Ising model on the Cairo pentagonal lattice, with J₁, J₂, J₃, J₄ and J₇

The infinite Cairo pentagonal lattice has sites (0,0), (4,4) of type A and (1,−3), (−3,−1), (3,1), (−1,3) of type B, repeated with periods (8,0) and (0,8), with metric R² = x² + y². Each site has a spin σ = ±1, and H = Σ J σᵢσⱼ, counting each pair once, with couplings labelled by symmetry class.

class | R² | example | pairs per site
1 | 8 | (5,−1) to (3,1), B–B | 1/3
2 | 10 | (0,0) to (3,1), A–B | 4/3
3 | 20 | (3,1) to (−1,3), B–B | 4/3
4 | 26 | (0,0) to (1,5), A–B | 4/3
7 | 52 | (1,−3) to (−5,1), B–B | 4/3

Bound the ground-state energy per site, E₀, for (J₁, J₂, J₃, J₄, J₇) = (8, 5, 3, 2, −1), (20, 3, −11, −5, 4), (6, 6, 1, 1, 6), (−3, −2, −1, 2, 1) and (6, 5, 6, −2, −2).

With spatial averages C = ⟨σᵢσⱼ⟩, the energy per site is E = (1/3)J₁C₁ + (4/3)J₂C₂ + (4/3)J₃C₃ + (4/3)J₄C₄ + (4/3)J₇C₇. An inequality that holds in every state of a small cluster can be averaged over all the cluster's symmetry images. That makes it a linear constraint on these moments in any configuration, periodic or not. Below, a, b, c, … are the values on a cluster's sites, in order, and brackets give the classes of their pairs. Each step adds a constraint that the last optimum violates, and minimizes E again. The steps were picked from a wider search, with the final certificate known.

For (8, 5, 3, 2, −1), E = (8/3)C₁ + (20/3)C₂ + 4C₃ + (8/3)C₄ − (4/3)C₇. Term by term, E ≥ −52/3 at the moments (C₁, C₂, C₃, C₄, C₇) = (−1, −1, −1, −1, 1).
On the right triangle a (0,0), b (3,1), c (−1,3) [ab, ac in class 2; bc in 3], ⟨(a+b+c)²⟩ = 3 + 4C₂ + 2C₃ ≥ 1, as the sum is odd, so L₁ = 1 + 2C₂ + C₃ ≥ 0. It was −2 at the last optimum; now linear programming gives E ≥ −32/3 at (−1, 0, −1, −1, 1).
On the triangle a (5,−1), b (0,0), c (3,1) [ac in 1; bc in 2; ab in 4], (a+b+c)² ≥ 1 gives L₂ = 1 + C₁ + C₂ + C₄ ≥ 0. It was −1; now E ≥ −8 at (−1, 0, −1, 0, 1).
On (3,1), (−1,3), (1,5) [bc in 1; ab, ac in 3], (a+b+c)² ≥ 1 gives L₃ = 1 + C₁ + 2C₃ ≥ 0. It was −2; now E ≥ −36/5 at (1/5, −1/5, −3/5, −1, 1).
On (0,0), (3,1), (1,5) [ab in 2; bc in 3; ac in 4], (a+b+c)² ≥ 1 gives L₄ = 1 + C₂ + C₃ + C₄ ≥ 0. It was −4/5; now E ≥ −20/3 at (−1/3, −1/3, −1/3, −1/3, 1).
On (5,−1), (−1,3), (1,5) [bc in 1; ab, ac in 7], (b+c−a)² ≥ 1 gives L₅ = 1 + C₁ − 2C₇ ≥ 0. It was −4/3; now E ≥ −52/9 at (−1/3, −1/3, −1/3, −1/3, 1/3).
The certificate is E + 52/9 = 2L₁ + (14/9)L₂ + (4/9)L₃ + (10/9)L₄ + (2/3)L₅, in which no term is negative. From above, a search of periodic cells suggests σ = +1 only where y ≡ 1, 3 mod 6 (18-site cell). Per cell 4 of 6, 16 of 24, 16 of 24, 16 of 24 and 8 of 24 pairs are antiparallel, which matches the optimum, so E₀ = −52/9.
Relative to the ordering energy (a uniformly random configuration’s energy minus this one’s), 52/9, the gap went 200%, 85%, 38%, 25%, 15%, 0, and dropping one constraint reopens it to 46% (L₁), 38% (L₂), 15% (L₃), 15% (L₄) or 15% (L₅). For general couplings the multipliers are (2J₂ − 2J₄)/3 on L₁, (2J₁ + 2J₂ − 4J₃ + 2J₄ + 4J₇)/9 on L₂, (J₁ − 2J₂ + 4J₃ − 2J₄ + 2J₇)/9 on L₃, (4J₃ + 10J₄ − 2J₁ − 2J₂ − 4J₇)/9 on L₄ and −2J₇/3 on L₅. Varying J₇ alone, the proof holds for −3 ≤ J₇ ≤ 0. Below −3 the structure is beaten by σ = −1 on type A and σ = +1 on type B, with moments (1, −1, 1, −1, 1).

For (20, 3, −11, −5, 4), E = (20/3)C₁ + 4C₂ − (44/3)C₃ − (20/3)C₄ + (16/3)C₇. With L₁ to L₅, E ≥ −112/3 at (−1, −1, 1, 1, −1).
On the sites of L₃, (b+c−a)² ≥ 1 gives L₆ = 1 + C₁ − 2C₃ ≥ 0. It was −2; now E ≥ −24 at (1, −1, 1, 1, −1).
On (0,0), (−5,1), (1,5) [ab, ac in 4; bc in 7], (b+c−a)² ≥ 1 gives L₇ = 1 − 2C₄ + C₇ ≥ 0. It was −2; now E ≥ −52/3 at (1, −1, 1, 0, −1).
On the sites of L₄, (a+b−c)² ≥ 1 gives L₈ = 1 + C₂ − C₃ − C₄ ≥ 0. It was −1; now E ≥ −136/9 at (−1/3, −2/3, 1/3, 0, −1).
On the sites of L₅, (a+b+c)² ≥ 1 gives L₉ = 1 + C₁ + 2C₇ ≥ 0. It was −4/3; now E ≥ −40/3 at (1, 0, 1, 0, −1).
On (5,−1), (3,1), (−1,3) [ab in 1; bc in 3; ac in 7], (a−b+c)² ≥ 1 gives L₁₀ = 1 − C₁ − C₃ + C₇ ≥ 0. It was −2; now E ≥ −38/3 at (0, −1/4, 1/2, 1/4, −1/2).
On a (5,−1), b (0,0), c (3,1), d (−1,3), e (1,5) [ac, de in 1; bc, bd in 2; cd, ce in 3; ab, be in 4; ad, ae in 7], ⟨(a−b−c+d+e)²⟩ = 5 − 4C₃ − 4C₄ + 4C₇ ≥ 1, so L₁₁ = 1 − C₃ − C₄ + C₇ ≥ 0. It was −1/4; now E ≥ −112/9 at (−1/3, −1/3, 1/3, 1/3, −1/3).
The certificate is E + 112/9 = (44/9)L₆ + (8/9)L₇ + 4L₈ + (16/9)L₉ + (8/9)L₁₁. Take σ = +1 only where y ≡ 0, 5, 7 mod 12 (18-site cell). Per cell 4 of 6, 16 of 24, 8 of 24, 8 of 24 and 16 of 24 pairs are antiparallel, which matches the optimum, so E₀ = −112/9.
Relative to the ordering energy, 112/9, the gap went 200%, 93%, 39%, 21%, 7.1%, 1.8%, 0, and dropping one constraint reopens it to 71% (L₆), 7.1% (L₇), 11% (L₈), 11% (L₉) or 1.8% (L₁₁). As C₇ = −1/3 − (1/3)L₆ − (1/3)L₇ + (1/3)L₉ + (2/3)L₁₁, any configuration within ε of E₀ has −1/3 − (3/8)ε ≤ C₇ ≤ −1/3 + (3/4)ε.

For (6, 6, 1, 1, 6), E = 2C₁ + 8C₂ + (4/3)C₃ + (4/3)C₄ + 8C₇. With L₁ to L₁₁, E ≥ −146/15 at (1/5, −3/5, 1/5, −3/5, −3/5).
On (1,−3), (0,0), (−5,1) [ab in 2; bc in 4; ac in 7], (a+b+c)² ≥ 1 gives L₁₂ = 1 + C₂ + C₄ + C₇ ≥ 0. It was −4/5; now E ≥ −26/3 at (1/5, −3/5, 1/5, 1/5, −3/5).
On a (1,−3), b (−3,−1), c (0,0), d (−5,1), e (3,1), f (−1,3), g (1,5), add these lines, whose means follow the arrows:
  bd − fg → 0, in class 1
  ac + bc + ce + cf → 4C₂
  ab + ef − (df + eg) → 0, in class 3
  2dg + ad + bg → 4C₇
  ag − de → 0, in a further class 9, with R² = 64
Over 2⁷ states the least sum is −4, so L₁₃ = 1 + C₂ + C₇ ≥ 0. It was −1/5; now E ≥ −74/9 at (−1/3, −2/3, 1/3, 0, −1/3).
The certificate is E + 74/9 = (16/9)L₁ + (4/9)L₈ + 2L₉ + (16/9)L₁₂ + (20/9)L₁₃. Take σ = −1 only where y ≡ 0, 1, 5, 7, 9, 11, 15, 16, 20 mod 24 (18-site cell). Per cell 4 of 6, 20 of 24, 8 of 24, 12 of 24 and 16 of 24 pairs are antiparallel, which matches the optimum, so E₀ = −74/9.
Relative to the ordering energy, 74/9, the gap went 18%, 5.4%, 0, and dropping one constraint reopens it to 11% (L₁), 22% (L₉), 5.4% (L₁₂) or 5.4% (L₁₃). Dropping just L₈ costs nothing. The simpler choice of σ = +1 only where x − y ≡ 2 mod 4 (6-site cell) has moments (1, 0, −1, 0, −1), so the certificate's nonzero term is L₈ = 2, and it lies (4/9)·2 = 8/9 above the lower bound.

For (−3, −2, −1, 2, 1), E = −C₁ − (8/3)C₂ − (4/3)C₃ + (8/3)C₄ + (4/3)C₇. With L₁ to L₁₃, E ≥ −20/3 at (0, 1, 1/2, −1, −1/2).
On the sites of L₄, (a−b+c)² ≥ 1 gives L₁₄ = 1 − C₂ − C₃ + C₄ ≥ 0. It was −3/2; now E ≥ −19/3 at (1, 1, −1, −1, −1).
On the sites of L₂, (a+b−c)² ≥ 1 gives L₁₅ = 1 − C₁ − C₂ + C₄ ≥ 0. It was −2; now E ≥ −17/5 at (1/5, 1, 1/5, 1/5, −3/5).
On the sites of L₁, (b+c−a)² ≥ 1 gives L₁₆ = 1 − 2C₂ + C₃ ≥ 0. It was −4/5, but (1/5, 3/5, 1/5, −1/5, −3/5) still reaches −17/5.
On (1,−3), (−5,1), (1,5) [ab, bc in 7; ac in 9], (a+b+c)² ≥ 1 gives 1 + 2C₇ + C₉ ≥ 0. On a (0,0), b (−5,1), c (3,1), d (−1,3), e (1,5) [de in 1; ac, ad in 2; bd, cd, ce in 3; ab, ae in 4; be in 7; bc in 9], ⟨(a+b−c−d+e)²⟩ = 5 − 2C₁ − 4C₂ − 2C₃ + 4C₄ + 2C₇ − 2C₉ ≥ 1, so 2 − C₁ − 2C₂ − C₃ + 2C₄ + C₇ − C₉ ≥ 0. Adding these two cancels C₉ and leaves L₁₇ = 3 − C₁ − 2C₂ − C₃ + 2C₄ + 3C₇ ≥ 0. It was −4/5; now E ≥ −29/9 at (−1/3, 1/3, −1/3, −1, −1/3).
On the sites of L₇, (a+b+c)² ≥ 1 gives L₁₈ = 1 + 2C₄ + C₇ ≥ 0. It was −4/3; now E ≥ −83/27 at (1/9, 5/9, 1/9, −1/3, −1/3).
On the sites of L₁₃, add:
  −bd − 2fg → −3C₁
  ac − 2(bc + ce) − 3cf → −6C₂
  bf + ef − eg − 2df → −C₃
  3(cd + cg) → 6C₄
  2dg + ad − bg → 2C₇
  be − af → 0, in a further class 6, with R² = 40
  ag − de → 0, in class 9
Over 2⁷ states the least sum is −6, so L₁₉ = 6 − 3C₁ − 6C₂ − C₃ + 6C₄ + 2C₇ ≥ 0. It was −4/9; now E ≥ −3 at (1/3, 2/3, 1/3, 0, −1/3).
The certificate is E + 3 = (5/6)L₁₄ + (1/6)L₁₅ + (1/3)L₁₇ + (1/6)L₁₉. Take σ = +1 only where 2x + y ≡ 0, 1, 2 mod 6 (18-site cell). Per cell 2 of 6, 8 of 24, 8 of 24, 16 of 24 and 16 of 24 pairs are antiparallel, and the moments are (1/3, 1/3, 1/3, −1/3, −1/3), so E₀ = −3.
Relative to the ordering energy, 3, the gap went 122%, 111%, 13%, 13%, 7.4%, 2.5%, 0, and dropping one constraint reopens it to 8.2% (L₁₄), 4.8% (L₁₇) or 2.5% (L₁₉). Dropping just L₁₅ costs nothing. The simpler choice of σ = −1 only where y ≡ 0, 1, 3, 13, 15 mod 16 (12-site cell) has moments (0, 1/2, 1/2, 0, −1/2), so the certificate's nonzero terms are L₁₅ = 1/2 and L₁₉ = 3/2, and it lies (1/6)·(1/2) + (1/6)·(3/2) = 1/3 above the lower bound.

For (6, 5, 6, −2, −2), E = 2C₁ + (20/3)C₂ + 8C₃ − (8/3)C₄ − (8/3)C₇. With L₁ to L₁₉, E ≥ −34/3 at (1, 0, −1, 1, 1).
On the sites of L₁₂, (a+b−c)² ≥ 1 gives L₂₀ = 1 + C₂ − C₄ − C₇ ≥ 0. It was −1; now E ≥ −26/3 at (1, 0, −1, 2/3, 1/3).
On the sites of L₁₀, (b+c−a)² ≥ 1 gives L₂₁ = 1 − C₁ + C₃ − C₇ ≥ 0. It was −4/3; now E ≥ −118/15 at (1/5, −1/5, −3/5, 3/5, 1/5).
On (−3,−1), (3,1), (1,5) [bc in 3; ab in 6; ac in 7], (b+c−a)² ≥ 1 gives 1 + C₃ − C₇ − C₆ ≥ 0. On the centred square a (1,−3), b (−3,−1), c (0,0), d (3,1), e (−1,3) [ac, bc, cd, ce in 2; ab, ad, be, de in 3; ae, bd in 6], ⟨(a+b+c+d+e)²⟩ = 5 + 8C₂ + 8C₃ + 4C₆ ≥ 1, so 1 + 2C₂ + 2C₃ + C₆ ≥ 0. Adding these two cancels C₆ and leaves L₂₂ = 2 + 2C₂ + 3C₃ − C₇ ≥ 0. It was −2/5; now E ≥ −158/21 at (−1/7, −2/7, −3/7, 4/7, 1/7).
On a (3,−7), b (−1,−5), c (7,−5), d (4,−4), e (1,−3), f (9,−3), g (−3,−1), k (5,−1), l (0,0), m (8,0), o (3,1), p (11,1), r (−1,3), s (7,3), t (4,4), u (1,5), v (9,5), w (5,7), add:
  −4ko → −4C₁
  8(cd + fm + lr + tu) + 7(de + dk + el + km + lo + ms + ot + st) + 6(ad + gl + mp + tw) → 112C₂
  8(ck + fk + or + ou) + 4(ab + ac + ae + bg + eg + fp + gr + ps + pv + sw + uw + vw) + 3(ek + eo + ks + os) → 92C₃
  −2(bd + bl + cm + df + lu + mv + rt + tv) − 6(do + kl + kt + mo) → −40C₄
  −2(bk + bo + co + fo + kr + ku + kv + ov) − 4(af + cp + gu + rw) → −32C₇
  2(ce + er + fs + su) − 2(ak + go + kp + ow) → 0, in class 6
  2(al + dg + mw + pt) − 2(ds + em + et + ls) → 0, in a further class 8, with R² = 58
  2(cs + ef + eu + rs) − 2(ao + gk + kw + op) → 0, in class 9
  4(ag + pw) − 8es → 0, in a further class 10, with R² = 72
Over 2¹⁸ states the least sum is −96, so L₂₃ = 24 − C₁ + 28C₂ + 23C₃ − 10C₄ − 8C₇ ≥ 0. It was −4/7; now E ≥ −112/15 at (−1/5, −3/10, −2/5, 1/2, 1/5).
The certificate is E + 112/15 = (9/10)L₁ + (21/10)L₃ + (5/3)L₂₀ + (1/5)L₂₂ + (1/10)L₂₃. Take σ = −1 only at (4,−12), (5,−9), (0,−8), (−9,−5), (−1,−5), (7,−5), (−4,−4), (1,−3), (−11,−1), (5,−1), (13,−1), (−8,0), (0,0), (8,0), (−13,1), (−5,1), (11,1), (−1,3), (−12,4), (4,4), (−7,5), (1,5), (9,5), (13,7), (0,8), (−5,9), (7,11), (−4,12), (1,13), (−5,17), with periods (24,−8), (8,24) (60-site cell). Per cell 12 of 20, 52 of 80, 56 of 80, 20 of 80 and 32 of 80 pairs are antiparallel, which matches the optimum, so E₀ = −112/15.
Relative to the ordering energy, 112/15, the gap went 52%, 16%, 5.4%, 0.77%, 0, and dropping one constraint reopens it to 4.4% (L₁), 21% (L₃), 4.9% (L₂₀), 0.77% (L₂₂) or 0.77% (L₂₃). For general couplings the multipliers are (11J₁ + 31J₂ − 22J₃ + 35J₄ − 4J₇)/30 on L₁, (9J₁ − J₂ + 2J₃ − 5J₄ + 4J₇)/30 on L₃, (J₁ + J₂ − 2J₃ + J₄ − 4J₇)/3 on L₂₀, (2J₃ + 15J₄ − J₁ − J₂ − 16J₇)/15 on L₂₂ and (2J₃ + 4J₇ − J₁ − J₂ − 5J₄)/30 on L₂₃. Varying J₇ alone, the proof holds for −11/4 ≤ J₇ ≤ −29/16. Below −11/4 the structure is beaten by σ = +1 only where y ≡ 0, 1, 2 mod 6 (18-site cell), with moments (−1/3, −1/3, −1/3, 1/3, 1/3).

The searches whose results were kept took 1 s.